Rydberg blockade on a king's graph with vacancies (22 atoms), at detuning Δ = 1

22 atoms sit on a square grid of spacing 1 (dots are empty):
  1  2  3  4  5
  6  7  8  9  .
 10 11 12 13  .
 14 15 16  . 17
 18 19 20 21 22
A radius of 1.6 blockades 56 pairs. No such pair may be doubly excited. In units of half the Rabi frequency, H = −Σ σˣᵢ − Δk on the allowed configurations, where k counts excited atoms and Δ = 1. Bound the lowest energy E₀.

Bounds, including those on Hψ/ψ, ⟨k⟩ and the cliques' levels, are rounded outwards (lower ones down, upper ones up). Widths come from the printed bounds.

Keeping the blockade only inside the cliques {1,2,6,7}, {3,4,8,9}, {5}, {10,11,14,15}, {12,13}, {16,19,20}, {17,21,22}, {18} enlarges the space, which can only lower the energy. Each clique is then a superatom whose drive grows as √size, with lowest level −(1 + √(1 + 4×4))/2 > −2.562, −(1 + √(1 + 4×3))/2 > −2.303, −(1 + √(1 + 4×2))/2 = −2 and −(1 + √(1 + 4×1))/2 > −1.619, so E₀ ≥ −3×2.562 − 2×2.303 − 2 − 2×1.619 = −17.53.

Off-diagonal elements are ≤ 0, so E₀ ≥ min Hψ/ψ for any ψ > 0 (Barta). The N(k) configurations with k excitations leave at most F(k) atoms free to be excited. Take ψ = 0.81ᵏ. Then Hψ/ψ (last column) is lowest for an excited set that leaves the most free:
k | N | such a set | its free atoms | F | −k/0.81 − k − 0.81F ≥
0 | 1 | {} | {1…22} | 22 | −17.82
1 | 22 | {5} | {1,2,3,6,7,8,10…22} | 19 | −17.63
2 | 175 | {5,22} | {1,2,3,6,7,8,10…16,18,19,20} | 16 | −17.43
3 | 644 | {1,3,5} | {10…22} | 13 | −17.24
4 | 1157 | {1,3,5,22} | {10…16,18,19,20} | 10 | −17.04
5 | 988 | {1,3,5,10,18} | {12,13,16,17,20,21,22} | 7 | −16.85
6 | 389 | {1,3,5,10,12,18} | {17,20,21,22} | 4 | −16.65
7 | 67 | {1,3,5,10,12,18,20} | {17,22} | 2 | −17.27
8 | 4 | {1,3,5,10,12,17,18,20} | {} | 0 | −17.88
So this ψ gives E₀ ≥ −17.88. From above, ψ = 0.8ᵏ weights the rows by N×0.64ᵏ ≈ 1, 14.1, 71.7, 169, 194, 106, 26.7, 2.95, 0.113. The unrounded weights give ⟨k⟩ ≥ 3.676, so E₀ ≤ −(1 + 2/0.8)⟨k⟩ ≤ −12.86.

Now let ψ be any function of k. Barta gives E₀ ≥ −16.97 if every ratio r(k) = ψ(k+1)/ψ(k) has F(k)r(k) ≤ 16.97 − k − k/r(k−1). Rounding each down:
  r(0) = 16.97/22 → 0.7713
  r(1) = (16.97 − 1 − 1/0.7713)/19 → 0.7722
  r(2) = (16.97 − 2 − 2/0.7722)/16 → 0.7737
  r(3) = (16.97 − 3 − 3/0.7737)/13 → 0.7763
  r(4) = (16.97 − 4 − 4/0.7763)/10 → 0.7817
  r(5) = (16.97 − 5 − 5/0.7817)/7 → 0.7962
  r(6) = (16.97 − 6 − 6/0.7962)/4 → 0.8585
  r(7) = (16.97 − 7 − 7/0.8585)/2 → 0.9081
and finally 16.97 − 8 − 8/0.9081 ≈ 0.16 ≥ 0. This is a tridiagonal eigenproblem with squared off-diagonals (k+1)F(k) = 22, 38, 48, 52, 50, 42, 28, 16. Rayleigh's upper bound replaces F(k) by its mean (k+1)N(k+1)/N(k), giving 22, 2²×175/22 ≈ 31.8, 3²×644/175 ≈ 33.1, 4²×1157/644 ≈ 28.7, 5²×988/1157 ≈ 21.3, 6²×389/988 ≈ 14.2, 7²×67/389 ≈ 8.44, 8²×4/67 ≈ 3.82.

Barta's and Rayleigh's bounds, each optimized separately, with parameters counted after symmetry and widths relative to the 6.0808 that driving provably gains below −8:
  ψ(k), from the two tridiagonal eigenvalues (8 parameters): [−16.9668, −12.9783], 66%
  a factor per excited atom (22 parameters, 0.3 s): [−15.9227, −14.0255], 31%
  × a function of k (29 parameters, 0.1 s): [−15.2323, −14.0365], 20%
  × a factor per free atom (47 parameters, 1 s): [−14.3691, −14.0746], 4.8%
  × pair factors at distance 2 in the blockade graph (111 parameters, 14 s): [−14.2384, −14.0769], 2.7%
  eigenvector (all 3447 configurations): [−14.0809, −14.0808]

Elsewhere ψ(k) gives [−4.74, −4.29] at Δ = −4, [−12.72, −9.83] at Δ = 0, [−22.35, −18.18] at Δ = 2 and [−160.80, −160.19] at Δ = 20. For large Δ the ends approach −8Δ − 16/Δ and −8Δ − 3.82/Δ.